Bounds from concavity in the Hubbard model with exchange on a chain with triangles, four-rings and four sites per cell at n = 9/8

Spin-½ electrons move on an infinite one-dimensional lattice with sites A, B, C and D in each cell. Each cell's bonds, with the far end's cell offset in brackets, are of five types:
  α: A–B, A–C
  β: B–C
  γ: B–D, D–C(1)
  δ: A–A(1)
  ζ: B–C(1)
Coordination numbers are 4 for A, B and C, and 2 for D.

  H = Σ_bonds [−t T_ij + J S_i·S_j] + Σ_sites U d_i,

with T_ij = Σ_σ (c†_iσ c_jσ + h.c.), n_i = n_i↑ + n_i↓, d_i = n_i↑ n_i↓ and S_i the spin at i. Here t = 1, J = 0.4 and U = 5. There are n = 9/8 electrons per site, or 9/2 per cell, and e is the ground-state energy per site. What do energy bounds at other values of U prove about w = ⟨∂H/∂U⟩ per site, in any ground state at U = 5?

Bounds on e and w are rounded outwards (lower ones down, upper ones up). Gaps come from the printed numbers.

Here w = 0.25⟨d_i on A⟩ + 0.5⟨d_i on B and C⟩ + 0.25⟨d_i on D⟩, averaged over equivalent terms. The ground state at U = 5 is a trial state at any other U, so e(U) ≤ e(5) + (U − 5)w. A lower bound at a larger U therefore limits w from below, and one at a smaller U from above.

Lower bounds come from Anderson's argument. In a symmetry-averaged state equivalent terms have equal means, so one cell of H − μ Σ n_i has the same mean as any cluster operator h with the same total coefficient for each type of term. That mean is at least the lowest level of h over all particle numbers, or the sum of these if several clusters share h. The equivalent sites are B ~ C. The coefficients are optimized on the sites A0 B0 D0 C1 (I) and A0 B0 C0 A1 (II), and then on A0 B0 C0 D0 A1 B1 C1, in 0.8 s a point. Sites are named by position, so B1 is site B of cell 1. Upper bounds are from matrix-product states of bond dimension up to 56. The gap between the two is given relative to the energy that the upper bound gains over uncorrelated sites, filled at random so as to minimize just the on-site terms.

At U = 5, with sites numbered from 1 as listed, the coefficients on four sites, at μ = 5.01, round to
  h on I = −T_23 − T_34 − T_24 + 0.4 S_2·S_3 + 0.4 S_3·S_4 + 0.4 S_2·S_4 + 2.45 d_2 + 2.45 d_4 + 5 d_3 − 2.46 n_2 − 2.47 n_4 − 5.01 n_3.
  h on II = −2(T_12 + T_13)/2 − T_23 − T_14 + 0.8(S_1·S_2 + S_1·S_3)/2 + 0.4 S_2·S_3 + 0.4 S_1·S_4 + 3.68 d_1 + 1.32 d_4 + 5.1(d_2 + d_3)/2 − 3.53 n_1 − 1.48 n_4 − 5.09(n_2 + n_3)/2.
With 0, 1, 2, … electrons the lowest levels are about 0.00, −5.85, −10.43, −11.857, −11.857, −11.857, −11.853, −10.97, −9.98 on I; 0.00, −5.10, −9.60, −11.57, −13.312, −13.310, −12.57, −11.63, −10.10 on II. The proved minima give e ≥ [−11.8571 − 13.3120 + 5.01 × 4.5]/4 ≥ −0.657. Keeping more decimals of the minima gives −0.656.

At U = 10, the coefficients on four sites, at μ = 8.97, round to
  h on I = −0.04 T_12 − T_23 − T_34 − T_24 − 0.06 S_1·S_2 + 0.4 S_2·S_3 + 0.4 S_3·S_4 + 0.4 S_2·S_4 + 0.09 d_1 + 5.23 d_2 + 5.08 d_4 + 10 d_3 − 0.06 n_1 − 4.73 n_2 − 4.62 n_4 − 8.97 n_3.
  h on II = −1.96(T_12 + T_13)/2 − T_23 − T_14 + 0.86(S_1·S_2 + S_1·S_3)/2 + 0.4 S_2·S_3 + 0.4 S_1·S_4 + 6.64 d_1 + 3.27 d_4 + 9.69(d_2 + d_3)/2 − 5.82 n_1 − 3.09 n_4 − 8.59(n_2 + n_3)/2.
The levels are about 0.00, −9.49, −16.06, −19.58, −19.647, −19.648, −19.608, −18.23, −16.36 on I; 0.00, −7.12, −13.18, −16.65, −19.801, −19.804, −18.96, −17.50, −15.40 on II. The proved minima give e ≥ [−19.6477 − 19.8042 + 8.97 × 4.5]/4 ≥ 0.228. A separate certificate, not shown, has less rounded coefficients, and its own minima over all particle numbers give 0.229.

The table's other lower bounds, including all those on 7 sites, come from separate certificates that are not shown. Unless stated otherwise, what follows uses the better lower bound in each row.
U | lower bound, 4 sites | lower bound, 7 sites | upper bound | uncorrelated sites | gap
0 | −1.966 | −1.770 | – | – | –
1.25 | −1.572 | −1.404 | – | – | –
2.5 | −1.221 | −1.079 | −0.872 | 0.313 | 17%
3.75 | −0.918 | −0.788 | – | – | –
5 | −0.656 | −0.527 | −0.317 | 0.625 | 22%
7.5 | −0.188 | −0.068 | – | – | –
10 | 0.229 | 0.337 | 0.520 | 1.250 | 25%
15 | 0.980 | 1.071 | – | – | –
20 | 1.677 | 1.757 | – | – | –

The chords from U = 5 are:
  to 0: w ≤ (−0.317 + 1.770)/5 ≤ 0.291
  to 1.25: w ≤ (−0.317 + 1.404)/3.75 ≤ 0.290
  to 2.5: w ≤ (−0.317 + 1.079)/2.5 ≤ 0.305
  to 3.75: w ≤ (−0.317 + 0.788)/1.25 ≤ 0.377
  to 7.5: w ≥ (−0.068 + 0.317)/2.5 ≥ 0.099
  to 10: w ≥ (0.337 + 0.317)/5 ≥ 0.130
  to 15: w ≥ (1.071 + 0.317)/10 ≥ 0.138
  to 20: w ≥ (1.757 + 0.317)/15 ≥ 0.138
So 0.138 ≤ w ≤ 0.290, from U = 15 and 1.25. The trial state has 0.196 (uncertified). With four sites the range is 0.132 to 0.330. The short chord to 7.5 is not the best, and over so small a step the gap 0.21 amounts to 0.084 in w.

At U = 2.5 the best chords go to 10 and 0: w ≥ (0.337 + 0.872)/7.5 ≥ 0.161 and w ≤ (−0.872 + 1.770)/2.5 ≤ 0.360, against 0.250 in the trial state.
At U = 10 the best chords go to 20 and 3.75: w ≥ (1.757 − 0.520)/10 ≥ 0.123 and w ≤ (0.520 + 0.788)/6.25 ≤ 0.210, against 0.149 in the trial state.
These two ranges overlap, so they do not prove that w changes at all. Concavity also fills in the table: e(6.25) is at least the average of −0.527 and −0.068, so at least −0.298, and at most −0.317 + 1.25 × (0.290) ≤ 0.046.